Electrons at fillings 2/11, 2/7 and 4/9 of the n = 3 Landau level, above a metal gate

Spin-polarized electrons on the infinite plane are confined to the n = 3 Landau level, with ν particles per flux quantum. Lengths are in magnetic lengths ℓ, and energies in e²/ℓ. A metal plane at distance 3 gives each charge an opposite image. The pair potential is v(r) = 1/r − 1/√(r² + 36), with transform v̂(k) = 2π(1 − exp(−6k))/k. The level's form factor is F = 1 − (3/2)x + (3/8)x² − (1/48)x³, with x = k². We bound ε, the least interaction energy per particle less the uniform mean field, in this projected model.

Bounds are rounded outwards: lower ones and their terms down, and upper ones (the trial states' energies) up. Gaps and percentages come from the printed numbers.

The guiding centres Rⱼ have a structure factor s = ⟨|Σⱼ exp(ik·Rⱼ)|²⟩/N ≥ 0, averaged over angles and without the mean density's peak. Write x = k² and [f] = ∫s f exp(−x/2) dx. A particle has on average aₘ = 2ν − 2(−1)ᵐ + [Lₘ] ≥ 0 partners of relative angular momentum m, with Laguerre's Lₘ(x). The statistics make aₘ = 0 for even m. With U = (1 − (3/2)x + (3/8)x² − (1/48)x³)² v̂/(4π), ε = ε₀ + [U]/2, where ε₀ = −½∫U exp(−x/2) dx = −0.28804, rounded down. Since s ≥ 0, any W ≤ U has [W] ≤ [U]. A certificate is a W whose moment the constraints bound from below. Interval arithmetic proves each inequality for all x > 0.

Those are the pair constraints. For three-fermion operators O, ⟨O†O + OO†⟩ ≥ 0 gives matrix conditions on the same unknowns. T2 is for a pair with odd m and a hole with angular momentum j about it, up to some m + j. Its diagonal is aₘ/4 + [ψ] ≥ 1, where ψ = 2(i!/(i + l)!) xˡ Lᵢ⁽ˡ⁾(x)² exp(−x/2), i = min(m, j) and l = |m − j|. T1 is for three particles, up to some total angular momentum, and starts with 3a₁ + a₃ ≥ 16 − 16/(3ν).

ν = 2/11.
W = 0.0686L₀ + 0.0297L₂ + 0.0079L₃ + 0.0332L₄ + 0.018L₅ + 0.0487L₆ + 0.0105L₇ = 0.2166 − 0.6716x + 1.3836x²/2 − 1.6622x³/6 + 1.2212x⁴/24 − 0.5307x⁵/120 + 0.1222x⁶/720 − 0.0105x⁷/5040 ≤ U

x | 0.5 | 0.9 | 2 | 4 | 7 | 9.8 | 15
U | 0.0811 | 0.0020 | 0.1571 | 0.0278 | 0.5651 | 1.170 | 7.141
W | 0.0222 | 0.0014 | 0.1075 | 0.0274 | 0.4850 | 1.168 | 5.728

So [W] = 0.2876 − 0.4332ν + 0.0079a₃ + 0.018a₅ + 0.0105a₇, and ε ≥ −0.28804 + 0.10441 = −0.18363.

ν = 2/7. Use T2 for m = 3 and j = 0, with ψ = (1/3)x³ exp(−x/2). The optimum with pair constraints alone violates it, with a₃/4 + [ψ] = 0.958.
W = 0.0516L₀ + 0.0276L₂ + 0.001175L₃ + 0.0256L₄ + 0.0103L₅ + 0.0438L₆ + 0.0076L₇ + 0.0047ψ = 0.167675 − 0.528625x + 1.104325x²/2 − 1.348575x³/6 + 1.0001x⁴/24 − 0.4327x⁵/120 + 0.097x⁶/720 − 0.0076x⁷/5040 + 0.0047ψ ≤ U

x | 0.5 | 0.9 | 2 | 4.6 | 7 | 10.5 | 15
U | 0.0811 | 0.0020 | 0.1571 | 0.00001 | 0.5651 | 0.9464 | 7.141
W | 0.0160 | 0.0013 | 0.0854 | −0.0005 | 0.5025 | 0.9401 | 6.236

So [W] = 0.26375 − 0.33535ν + 0.0103a₅ + 0.0076a₇ + 0.0047(a₃/4 + [ψ] − 1), and ε ≥ −0.28804 + 0.08396 = −0.20408.

ν = 4/9. Use T2 for m = 5 and j = 1, with ψ = (1/60)x⁴(5 − x)² exp(−x/2). The optimum with pair constraints alone violates it, with a₅/4 + [ψ] = 0.555.
W = 0.0387L₀ + 0.0254L₂ + 0.0192L₄ + 0.0024L₅ + 0.0387L₆ + 0.0052L₇ + 0.0096ψ = 0.1296 − 0.4082x + 0.8543x²/2 − 1.0568x³/6 + 0.7937x⁴/24 − 0.3438x⁵/120 + 0.0751x⁶/720 − 0.0052x⁷/5040 + 0.0096ψ ≤ U

x | 0.5 | 0.8 | 2 | 4.9 | 7 | 11.2 | 15
U | 0.0811 | 0.0005 | 0.1571 | 0.0093 | 0.5651 | 0.5802 | 7.141
W | 0.0124 | −0.0004 | 0.0652 | 0.0090 | 0.5080 | 0.5798 | 6.537

So [W] = 0.2384 − 0.2592ν + 0.0052a₇ + 0.0096(a₅/4 + [ψ] − 1), and ε ≥ −0.28804 + 0.06160 = −0.22644.

Upper bounds come from Hartree–Fock states. Uniform occupation gives νε₀, and each density wave adds its direct energy less its exchange.

State | ν = 2/11 | ν = 2/7 | ν = 4/9
uniform occupation | −0.0523 | −0.0822 | −0.1280
stripes | −0.1390 (period 7) | −0.1683 (period 7) | −0.2007 (period 7.2)
triangular Wigner crystal | −0.1411 | −0.1427 | −0.1830
triangular crystal of 2-particle bubbles | −0.1537 | −0.1709 | −0.1789
triangular crystal of 3-particle bubbles | −0.1200 | −0.1772 | −0.1947
triangular crystal of 4-particle bubbles | −0.0712 | −0.1589 | −0.2003
triangular crystal of 5-particle bubbles | – | −0.1289 | −0.1966

Optimized lower bounds follow, first from the pair constraints up to a given m, and last with one group of them left out.

Constraints | ν = 2/11 | ν = 2/7 | ν = 4/9 | Time
s ≥ 0 alone | −0.2881 | −0.2881 | −0.2881 | –
m ≤ 1 | −0.2881 | −0.2881 | −0.2881 | 0.04 s
m ≤ 3 | −0.2881 | −0.2881 | −0.2881 | 0.04 s
m ≤ 5 | −0.2881 | −0.2881 | −0.2881 | 0.05 s
m ≤ 7 | −0.1833 | −0.2041 | −0.2284 | 0.1 s
m ≤ 11 | −0.1716 | −0.2000 | −0.2282 | 0.1 s
m ≤ 15 | −0.1716 | −0.1999 | −0.2281 | 0.2 s
m ≤ 19 | −0.1714 | −0.1999 | −0.2281 | 0.2 s
pairs and T1 to 15 | −0.1714 | −0.1999 | −0.2184 | 0.3 s
pairs and T2 to 4 | −0.1714 | −0.1997 | −0.2281 | 0.3 s
pairs and T2 to 10 | −0.1714 | −0.1954 | −0.2181 | 0.4 s
pairs and T1 to 15 and T2 to 16 | −0.1708 | −0.1945 | −0.2157 | 1.7 s
m ≤ 19 without the statistics' zeros | −0.1715 | −0.1999 | −0.2282 | –
m ≤ 19 without aₘ ≥ 0 | −0.2025 | −0.2134 | −0.2300 | –

With gaps relative to the best trial state's gain over uniform occupation:
At ν = 2/11, −0.1708 ≤ ε ≤ −0.1537 (17%); T1 and T2 close 3.4% of the gap that pairs leave.
At ν = 2/7, −0.1945 ≤ ε ≤ −0.1772 (18%); T1 and T2 close 24% of the gap that pairs leave.
At ν = 4/9, −0.2157 ≤ ε ≤ −0.2007 (21%); T1 and T2 close 45% of the gap that pairs leave.

The first amplitudes at the relaxations' optima are uncertified, and 0 means under 0.0005.

m | 1 | 3 | 5 | 7
pseudopotential Vₘ | 0.188 | 0.158 | 0.140 | 0.108
ν = 2/11: aₘ with pair constraints | 0.50 | 0 | 0 | 0
with T1 and T2 | 0.48 | 0 | 0 | 0
in the best trial state | 1.00 | 0.001 | 0.01 | 0.09
ν = 2/7: aₘ with pair constraints | 1.57 | 0 | 0 | 0
with T1 and T2 | 1.40 | 0.21 | 0 | 0
in the best trial state | 1.50 | 0.52 | 0.16 | 0.48
ν = 4/9: aₘ with pair constraints | 1.95 | 1.62 | 0 | 0
with T1 and T2 | 1.89 | 1.23 | 0.90 | 0.56
in the best trial state | 2.01 | 1.17 | 1.08 | 1.34